The order of the low levels of LiHeH⁴⁺ (line with spacings R and 3R/2, R = 1.25 bohr)

Two electrons move in the continuum around fixed nuclei: H, He and Li lie on a line in that order, with spacings R and 3R/2, where R = 1.25. In atomic units Ĥ = h₁ + h₂ + 1/r₁₂, with h = −∇²/2 − 1/r_H − 2/r_He − 3/r_Li. Energies omit the nuclear repulsion, 2/1.25 + 6/1.875 + 3/3.125 = 5.76. The point group is C∞v, of whose rotations about the z axis only multiples of 45° are used to sort the states. Levels are numbered 1¹Σ⁺, 2¹Σ⁺, … in each sector. How much of their order can be proved?

Bounds are rounded outwards (lower ones down, upper ones up). Gaps come from the printed numbers.

The states of h below −1.04 are counted by the eigenvalues above 1 of its Birman–Schwinger kernel. Expanding that in 1950 Sturmians, with a bound on the rest, shows that eigenvalue number 24 is at most 0.969, so there are only 23: 9×σ + 5×π + 2×δ. Gaussian orbitals |i⟩ approximate those, and 2×π + 3×σ more allow for correlation. Bounds on their residuals prove h ≥ Σ eᵢ|i⟩⟨i| − 1.04(1 − P), where P projects on all 30. These are the main ones used below, with their radius about the centre of charge, their mean inverse distance from each kind of centre (which shows where they sit) and their e:

orbital | √⟨r²⟩ | ⟨1/r_H⟩ | ⟨1/r_He⟩ | ⟨1/r_Li⟩ | e
1σ | 1.25 | 0.33 | 0.56 | 2.96 | −5.907
2σ | 1.09 | 0.80 | 2.05 | 0.60 | −4.359
3σ | 1.78 | 1.05 | 0.82 | 0.65 | −2.616
1π | 1.67 | 0.41 | 0.63 | 0.72 | −2.500
4σ | 2.2 | 0.42 | 0.63 | 0.68 | −2.142
5σ | 2.4 | 0.50 | 0.66 | 0.70 | −2.009
2π | 2.1 | 0.51 | 0.61 | 0.58 | −1.910

Without repulsion a configuration has its bare energy, the sum of its e. A state with an electron outside P is only known to lie above −5.907 − 1.04 = −6.947, a ceiling on every bound from these orbitals. Bazley's projection restores part of the repulsion: by Cauchy–Schwarz, 1/r₁₂ is at least the operator that is (Q r₁₂ Q)⁻¹ on a set Q of configurations and 0 elsewhere, so that replacement lowers every level. Here Q holds all 900 products, and the true Ĥ in the same space gives upper bounds (26 s). Each gap is relative to the level's distance below the one-electron ion at −5.905.

level | leading configuration (uncertified) | its bare energy | lower | upper | gap
1¹Σ⁺ | (1σ)² 84% | −5.907 − 5.907 = −11.814 | −10.310 | −10.167 | 3.4%
1³Σ⁺ | 1σ 2σ over 99% | −5.907 − 4.359 = −10.266 | −9.736 | −9.727 | 0.24%
2¹Σ⁺ | 1σ 2σ 84% | −5.907 − 4.359 = −10.266 | −9.655 | −9.604 | 1.4%
2³Σ⁺ | 1σ 3σ 91% | −5.907 − 2.616 = −8.523 | −8.044 | −8.030 | 0.66%
3¹Σ⁺ | 1σ 3σ 83% | −5.907 − 2.616 = −8.523 | −8.005 | −7.975 | 1.4%
1³Π | 1σ 1π 91% | −5.907 − 2.500 = −8.407 | −7.817 | −7.803 | 0.74%
1¹Π | 1σ 1π 86% | −5.907 − 2.500 = −8.407 | −7.789 | −7.767 | 1.2%
4¹Σ⁺ | (2σ)² 85% | −4.359 − 4.359 = −8.718 | −7.654 | −7.544 | 6.7%
3³Σ⁺ | 1σ 4σ 88% | −5.907 − 2.142 = −8.049 | −7.554 | −7.536 | 1.1%
5¹Σ⁺ | 1σ 4σ 67% | −5.907 − 2.142 = −8.049 | −7.511 | −7.460 | 3.3%
4³Σ⁺ | 1σ 5σ 84% | −5.907 − 2.009 = −7.916 | −7.325 | −7.299 | 1.9%
2³Π | 1σ 2π 87% | −5.907 − 1.910 = −7.817 | −7.309 | −7.289 | 1.4%

The same calculation puts every other level at −7.275 or above, so exactly 5·1 + 1·2 + 4·3 + 2·6 = 31 states lie lower, counting each level's spin and spatial degeneracy. The proved order is 1¹Σ⁺ < 1³Σ⁺ < 2¹Σ⁺ < 2³Σ⁺ < 3¹Σ⁺ < 1³Π < 1¹Π < {4¹Σ⁺, 3³Σ⁺} < 5¹Σ⁺ < {4³Σ⁺, 2³Π}, with overlapping enclosures in braces. Repulsion puts 1¹Π below 4¹Σ⁺, although 1σ 1π starts 0.311 above (2σ)².

Separate Temple–Lehmann bounds with correlated Gaussians narrow 1¹Σ⁺ to [−10.1798059, −10.1797285], 1³Σ⁺ to [−9.7282517, −9.7282242] and 1³Π to [−7.806359, −7.805521].

Where one configuration makes up at least half of both a triplet and a singlet of the same symmetry, the best of these enclosures test Hund's rule. The means are those of the pure configuration in each spin:

configuration | levels | ⟨r₁₂⟩ | ⟨1/r₁₂⟩ | singlet − triplet | lower level
1σ 2σ | 1³Σ⁺, 2¹Σ⁺ | 2.00, 1.94 | 0.547, 0.621 | [0.0732242, 0.1242517] | triplet
1σ 3σ | 2³Σ⁺, 3¹Σ⁺ | 2.36, 2.31 | 0.549, 0.658 | [0.025, 0.069] | triplet
1σ 1π | 1³Π, 1¹Π | 1.80, 1.71 | 0.665, 0.757 | [0.016521, 0.039359] | triplet
1σ 4σ | 3³Σ⁺, 5¹Σ⁺ | 2.19, 2.17 | 0.544, 0.639 | [0.025, 0.094] | triplet